The best order of 8 unequal ions in a quartic well

8 classical particles move on the x axis: 2 of kind A (charge q = 1, trap energy 0.25x⁴), 3 of kind B (charge q = 2, trap energy 0.5x⁴) and 3 of kind C (charge q = 4, trap energy x⁴). A pair at distance r adds qq′/r. Find the order in the ground state, and enclose its energy E₀.

Bounds, including the cost of other orders, are rounded outwards (lower ones down, upper ones up), and the closest rival's energy down and its slack up. Percentages come from the printed bounds.

In a fixed order each pair energy is convex in x′ − x, so it lies above its tangent at trial positions, a constant force qq′/r². The particles then decouple. With G the net force on one from the others, minimizing qx⁴/4 − Gx gives E ≥ E_trial − Σ [qx⁴/4 − Gx + ¾(G⁴/q)^(1/3)] for that whole order. Take ABCBBCCA at −2.365, −1.885, −1.201, −0.493, 0.08, 0.813, 1.683, 2.325. For each later particle, a row gives the distance, the pair energy and the force on that particle.
A₁ | 0.48, 4.16667, 8.681 | 1.164, 3.43643, 2.952 | 1.872, 1.06838, 0.571 | 2.445, 0.818, 0.335 | 3.178, 1.25865, 0.396 | 4.048, 0.98814, 0.244 | 4.69, 0.21322, 0.045
B₂ | 0.684, 11.69591, 17.099 | 1.392, 2.87356, 2.064 | 1.965, 2.03562, 1.036 | 2.698, 2.96516, 1.099 | 3.568, 2.24215, 0.628 | 4.21, 0.47506, 0.113
C₃ | 0.708, 11.29944, 15.96 | 1.281, 6.24512, 4.875 | 2.014, 7.94439, 3.945 | 2.884, 5.54785, 1.924 | 3.526, 1.13443, 0.322
B₄ | 0.573, 6.9808, 12.183 | 1.306, 6.12557, 4.69 | 2.176, 3.67647, 1.69 | 2.818, 0.70972, 0.252
B₅ | 0.733, 10.91405, 14.89 | 1.603, 4.99064, 3.113 | 2.245, 0.89087, 0.397
C₆ | 0.87, 18.3908, 21.139 | 1.512, 2.6455, 1.75
C₇ | 0.642, 6.23053, 9.705
particle | G | qx³ | slack
A₁ | −13.224 | −13.228 | 4.7×10⁻⁷
B₂ | −13.358 | −13.396 | 3.3×10⁻⁵
C₃ | −6.975 | −6.929 | 6.0×10⁻⁵
B₄ | −0.22 | −0.24 | 0.00013
B₅ | 0.029 | 0.001 | 0.0030
C₆ | 2.131 | 2.149 | 2.2×10⁻⁵
C₇ | 19.033 | 19.068 | 1.8×10⁻⁵
A₈ | 12.584 | 12.568 | 7.8×10⁻⁶
The rows' pair energies sum to 11.94949 + 22.28746 + 32.17123 + 17.49256 + 16.79556 + 21.0363 + 6.23053, and the trap adds 32.00889. The minimum for ABCBBCCA is therefore in [159.9687, 159.9721].

trial for ABCBBCCA | lower | upper | gap/E₀
equal spacing 0.7 from −2.55, matched to the equilibrium | 120 | 163 | 27%
equilibrium rounded to 0.1 | 155.3 | 160.2 | 3.1%
equilibrium rounded to 0.01 | 159.940 | 159.975 | 0.022%
equilibrium rounded to 0.001 | 159.9687 | 159.9721 | 0.0021%

The closest rival, ACBBBCCA, taken at −2.327, −1.69, −1.008, −0.462, 0.099, 0.824, 1.689, 2.33, has the unbalanced forces −0.0187, −0.0198, 0.053, −0.0377, 0.025, −0.0101, 0.0185, −0.019, so it can't go below its energy less its slack, 159.9917 − 0.0030 = 159.9887. Certifying all 280 orders (up to reflection) at their equilibria, in interval arithmetic, took 0.7 s. The table has the lowest 14 and the highest two.
rank | order | spacings | E, at least
1 | ABCBBCCA | 0.48, 0.68, 0.71, 0.57, 0.73, 0.87, 0.64 | 159.97200
2 | ACBBBCCA | 0.64, 0.68, 0.55, 0.56, 0.72, 0.87, 0.64 | 159.9916
3 | ACBBCBCA | 0.64, 0.69, 0.55, 0.73, 0.72, 0.69, 0.64 | 160.137
4 | ACCABBCB | 0.64, 0.86, 0.60, 0.45, 0.55, 0.69, 0.71 | 160.142
5 | ABCBCBCA | 0.48, 0.69, 0.72, 0.74, 0.72, 0.70, 0.64 | 160.154
6 | ACACBBCB | 0.64, 0.58, 0.59, 0.73, 0.56, 0.69, 0.71 | 160.223
7 | ACCBBACB | 0.64, 0.86, 0.72, 0.56, 0.44, 0.57, 0.71 | 160.233
8 | ACCBABCB | 0.64, 0.86, 0.72, 0.45, 0.44, 0.69, 0.71 | 160.240
9 | ABCCBBCA | 0.48, 0.69, 0.90, 0.74, 0.56, 0.69, 0.64 | 160.283
10 | AACCBBCB | 0.38, 0.58, 0.88, 0.74, 0.57, 0.70, 0.72 | 160.283
11 | AACBBCCB | 0.38, 0.57, 0.70, 0.57, 0.74, 0.88, 0.72 | 160.286
12 | ABCBACCB | 0.48, 0.68, 0.71, 0.46, 0.61, 0.88, 0.72 | 160.291
13 | ACCBBCAB | 0.64, 0.87, 0.73, 0.57, 0.71, 0.56, 0.45 | 160.299
14 | ACBCABCB | 0.64, 0.69, 0.71, 0.60, 0.45, 0.69, 0.71 | 160.299
279 | BAABCCBC | 0.42, 0.32, 0.41, 0.69, 0.92, 0.71, 0.70 | 162.31
280 | BAABBCCC | 0.42, 0.31, 0.40, 0.53, 0.72, 0.91, 0.87 | 162.33
The first equilibrium's energy is at most 159.97201. So 159.97200 ≤ E₀ ≤ 159.97201, and the ground state is ABCBBCCA. Any inequivalent order costs at least 0.019 more, about 0.012% of E₀.